One electron in H₅⁴⁺, with neighbouring nuclei 0.5 bohr apart

Nuclei of charges 1, 1, 1, 1 and 1 are fixed at the two apices and then the waist of a triangular bipyramid with all edges 0.5 bohr. In atomic units and in the continuum, an electron has h = −∇²/2 − Σ Zₖ/rₖ. Bound its lowest level E.

Final and intermediate bounds are rounded outwards (lower ones down, upper ones up), with their coefficients and those of P rounded in the safe direction and distances between nuclei down. Gaps come from the printed bounds.

1. The united atom. With kinetic shares 1/5, 1/5, 1/5, 1/5, 1/5, h is an average of atoms of charge 5, so E ≥ −5²/2 = −12.5.

2. One function on each nucleus. With K = (κ² − ∇²)/2, each 1/rₖ is K/κ on e^(−κrₖ) and at most K/(2κ) on its K-orthogonal complement (Coulomb Sturmians). In K's inner product their normalized overlap is S = (1 + κd)e^(−κd) at distance d. So h's nth level is at least −κ²/2 if Σ Zₖ + λₙ ≤ 2κ, where λₙ is the nth largest eigenvalue of SₖₗZₗ.
At κ = 3.82, S is at most 0.4310 (d = 0.5) and 0.1821 (d = 0.5√(8/3)), and λ₁ is at most the largest row sum with the weights 0.89, 0.89, 1, 1, 1:
nuclei 1 and 2: 1 + (3·0.4310 + 0.89·0.1821)/0.89 ≤ 2.635
nuclei 3, 4 and 5: 1 + 3.78·0.4310 ≤ 2.630
As 5 + 2.635 ≤ 2·3.82, E ≥ −3.82²/2 ≥ −7.297.

3. Sharing between pairs of nuclei. Take a charge 1 from each end of 1–2 and a charge 1/2 from each end of 3–4, 3–5, 4–5, and share the kinetic energy in proportion to charge. That makes h an average of diatomics h′ with charges 5/2 and 5/2. Rounding a length down only lowers the lowest level of h′ (Lieb and Simon). Let R be a diatomic's length, and r₁ and r₂ the distances to its ends. Put ξ = (r₁ + r₂)/R, η = (r₂ − r₁)/R, x = η² and ψ = (ξ + c)^σ·e^(−pξ)P(x), with σ = 5R/(2p) − 1. Then h′ψ/ψ + 2p²/R² = (GP/P − f)/(2r₁r₂), where y = 1/(ξ + c),
f = σ[2pc + σ + 1 − 2(p(c² − 1) + cσ)y + (σ − 1)(c² − 1)y²] and GP = (1 − x)(p²P − 2P′ − 4xP″) + 4xP′.
By Barta's inequality, P > 0 and GP ≥ P·max f prove that h′ is at least −2p²/R². P comes from the power series, and a polynomial is nonnegative on [0, 1] if its coefficients' running sums are.
R = 0.816, p = 1.51: σ = 4.08/3.02 − 1 ≈ 0.35099, and c = 0.9 gives f ≤ 1.429 − 0.020y + 0.044y² ≤ 1.431 for 0 < y ≤ 1/1.9. P = 1 + 0.4245x + 0.0522x² has GP − 1.431P = 0.0001 + 0.00094295x + 0.12042057x² − 0.11902122x³, with running sums 0.0001, 0.00104295, 0.12146352, 0.0024423. So h′ ≥ −2·1.51²/0.816² ≥ −6.849.
R = 0.5, p = 1.03: σ = 2.5/2.06 − 1 ≈ 0.21359, and c = 0.9 gives f ≤ 0.656 + 0.002y + 0.032y² ≤ 0.666 for 0 < y ≤ 1/1.9. P = 1 + 0.19x + 0.01x² has GP − 0.666P = 0.0149 + 0.034131x + 0.002378x² − 0.010609x³, with running sums 0.0149, 0.049031, 0.051409, 0.0408. So h′ ≥ −2·1.03²/0.5² ≥ −8.488.
Hence E ≥ −0.4·6.849 − 0.6·8.488 ≥ −7.833.

4. A trial state. Put (3 + 3s + s²)e^(−s) at the centre of charge, with s = 5r. Its kinetic energy is (3/22)·5², and its potential is 5·v(s), with v = 1/s − (1/s + 148/99 + 98s/99 + 4s²/11 + 2s³/27 + 2s⁴/297)e^(−2s).
Charge 3 at distance 0.5√(1/3): s ≤ 1.4434 and v ≥ 0.43487.
Charge 2 at distance 0.5√(2/3): s ≤ 2.0413 and v ≥ 0.38418.
So E ≤ (3/22)·5² − 5·(3·0.43487 + 2·0.38418) ≤ −6.955.

Result: −7.297 ≤ E ≤ −6.955. Relative to the trial state's total binding, 6.955, the gaps are 79.7% (united atom), 4.9% (Sturmians) and 12.6% (pairs of nuclei). A Gaussian basis gives −7.009 (uncertified), 0.288 above the lower bound and 0.054 below the upper. The nuclei repel by 9/0.5 + 1/(0.5√(8/3)) ≥ 19.224, so the total is at least 11.927, above the −1/2 of separated nuclei.

Second case. Nuclei of charges 1, 1, 1, 1 and 1 are fixed at the two apices and then the waist of a triangular bipyramid with all edges 0.8 bohr.

1. The united atom. As in the last case.

2. One function on each nucleus.
At κ = 3.45, S is at most 0.2380 (d = 0.8) and 0.0608 (d = 0.8√(8/3)), and λ₁ is at most the largest row sum with the weights 0.86, 0.86, 1, 1, 1:
nuclei 1 and 2: 1 + (3·0.2380 + 0.86·0.0608)/0.86 ≤ 1.892
nuclei 3, 4 and 5: 1 + 3.72·0.2380 ≤ 1.886
As 5 + 1.892 ≤ 2·3.45, E ≥ −3.45²/2 ≥ −5.952.

3. Sharing between pairs of nuclei. Take a charge 1 from each end of 1–2 and a charge 1/2 from each end of 3–4, 3–5, 4–5, and share the kinetic energy in proportion to charge. That makes h an average of diatomics h′ with charges 5/2 and 5/2. Rounding a length down only lowers the lowest level of h′ (Lieb and Simon).
R = 1.30, p = 2.17: σ = 6.5/4.34 − 1 ≈ 0.49770, and c = 0.9 gives f ≤ 2.690 − 0.035y + 0.048y² ≤ 2.69 for 0 < y ≤ 1/1.9. P = 1 + x + 0.27x² has GP − 2.69P = 0.0189 + 0.07x + 1.236203x² − 1.271403x³, with running sums 0.0189, 0.0889, 1.325103, 0.0537. So h′ ≥ −2·2.17²/1.30² ≥ −5.573.
R = 0.8, p = 1.49: σ = 4/2.98 − 1 ≈ 0.34228, and c = 0.9 gives f ≤ 1.378 − 0.017y + 0.043y² ≤ 1.381 for 0 < y ≤ 1/1.9. P = 1 + 0.41x + 0.05x² has GP − 1.381P = 0.0191 − 0.016069x + 0.131714x² − 0.111005x³, with running sums 0.0191, 0.003031, 0.134745, 0.02374. So h′ ≥ −2·1.49²/0.8² ≥ −6.938.
Hence E ≥ −0.4·5.573 − 0.6·6.938 = −6.392.

4. A trial state. Put (3 + 3s + s²)e^(−s) at the centre of charge, with s = 3.8r. Its kinetic energy is (3/22)·3.8², and its potential is 3.8·v(s), with v = 1/s − (1/s + 148/99 + 98s/99 + 4s²/11 + 2s³/27 + 2s⁴/297)e^(−2s).
Charge 3 at distance 0.8√(1/3): s ≤ 1.7552 and v ≥ 0.40874.
Charge 2 at distance 0.8√(2/3): s ≤ 2.4822 and v ≥ 0.34712.
So E ≤ (3/22)·3.8² − 3.8·(3·0.40874 + 2·0.34712) ≤ −5.328.

Result: −5.952 ≤ E ≤ −5.328. Relative to the trial state's total binding, 5.328, the gaps are 135% (united atom), 11.7% (Sturmians) and 20.0% (pairs of nuclei). A Gaussian basis gives −5.398 (uncertified). The nuclei repel by 9/0.8 + 1/(0.8√(8/3)) ≥ 12.015, so the total is at least 6.063, above the −1/2 of separated nuclei.

Third case. Nuclei of charges 1, 1, 1, 1 and 1 are fixed at the two apices and then the waist of a triangular bipyramid with all edges 1.2 bohr.

1. The united atom. As in the last case.

2. One function on each nucleus.
At κ = 3.20, S is at most 0.1041 (d = 1.2) and 0.0138 (d = 1.2√(8/3)), and λ₁ is at most the largest row sum with the weights 0.84, 0.84, 1, 1, 1:
nuclei 1 and 2: 1 + (3·0.1041 + 0.84·0.0138)/0.84 ≤ 1.386
nuclei 3, 4 and 5: 1 + 3.68·0.1041 ≤ 1.384
As 5 + 1.386 ≤ 2·3.20, E ≥ −3.20²/2 = −5.12.

3. Sharing between pairs of nuclei. Take a charge 1 from each end of 1–2 and a charge 1/2 from each end of 3–4, 3–5, 4–5, and share the kinetic energy in proportion to charge. That makes h an average of diatomics h′ with charges 5/2 and 5/2. Rounding a length down only lowers the lowest level of h′ (Lieb and Simon).
R = 1.95, p = 2.96: σ = 9.75/5.92 − 1 ≈ 0.64696, and c = 0.9 gives f ≤ 4.513 − 0.025y + 0.044y² ≤ 4.513 for 0 < y ≤ 1/1.9. P = 1 + 2.12x + 1.08x² + 0.25x³ has GP − 4.513P = 0.0086 + 0.005432x + 0.113896x² + 2.099622x³ − 2.1904x⁴, with running sums 0.0086, 0.014032, 0.127928, 2.22755, 0.03715. So h′ ≥ −2·2.96²/1.95² ≥ −4.609.
R = 1.2, p = 2.04: σ = 6/4.08 − 1 ≈ 0.47059, and c = 0.9 gives f ≤ 2.421 − 0.033y + 0.048y² ≤ 2.421 for 0 < y ≤ 1/1.9. P = 1 + 0.87x + 0.21x² has GP − 2.421P = 0.0006 + 0.052722x + 0.944934x² − 0.873936x³, with running sums 0.0006, 0.053322, 0.998256, 0.12432. So h′ ≥ −2·2.04²/1.2² ≥ −5.78.
Hence E ≥ −0.4·4.609 − 0.6·5.78 ≥ −5.312.

4. A trial state. Put (3 + 3s + s²)e^(−s) at the centre of charge, with s = 3r. Its kinetic energy is (3/22)·3², and its potential is 3·v(s), with v = 1/s − (1/s + 148/99 + 98s/99 + 4s²/11 + 2s³/27 + 2s⁴/297)e^(−2s).
Charge 3 at distance 1.2√(1/3): s ≤ 2.0785 and v ≥ 0.38100.
Charge 2 at distance 1.2√(2/3): s ≤ 2.9394 and v ≥ 0.31146.
So E ≤ (3/22)·3² − 3·(3·0.38100 + 2·0.31146) ≤ −4.070.

Result: −5.12 ≤ E ≤ −4.070. Relative to the trial state's total binding, 4.070, the gaps are 207% (united atom), 25.8% (Sturmians) and 30.5% (pairs of nuclei). A Gaussian basis gives −4.152 (uncertified). The nuclei repel by 9/1.2 + 1/(1.2√(8/3)) ≥ 8.010, so the total is at least 2.89, above the −1/2 of separated nuclei.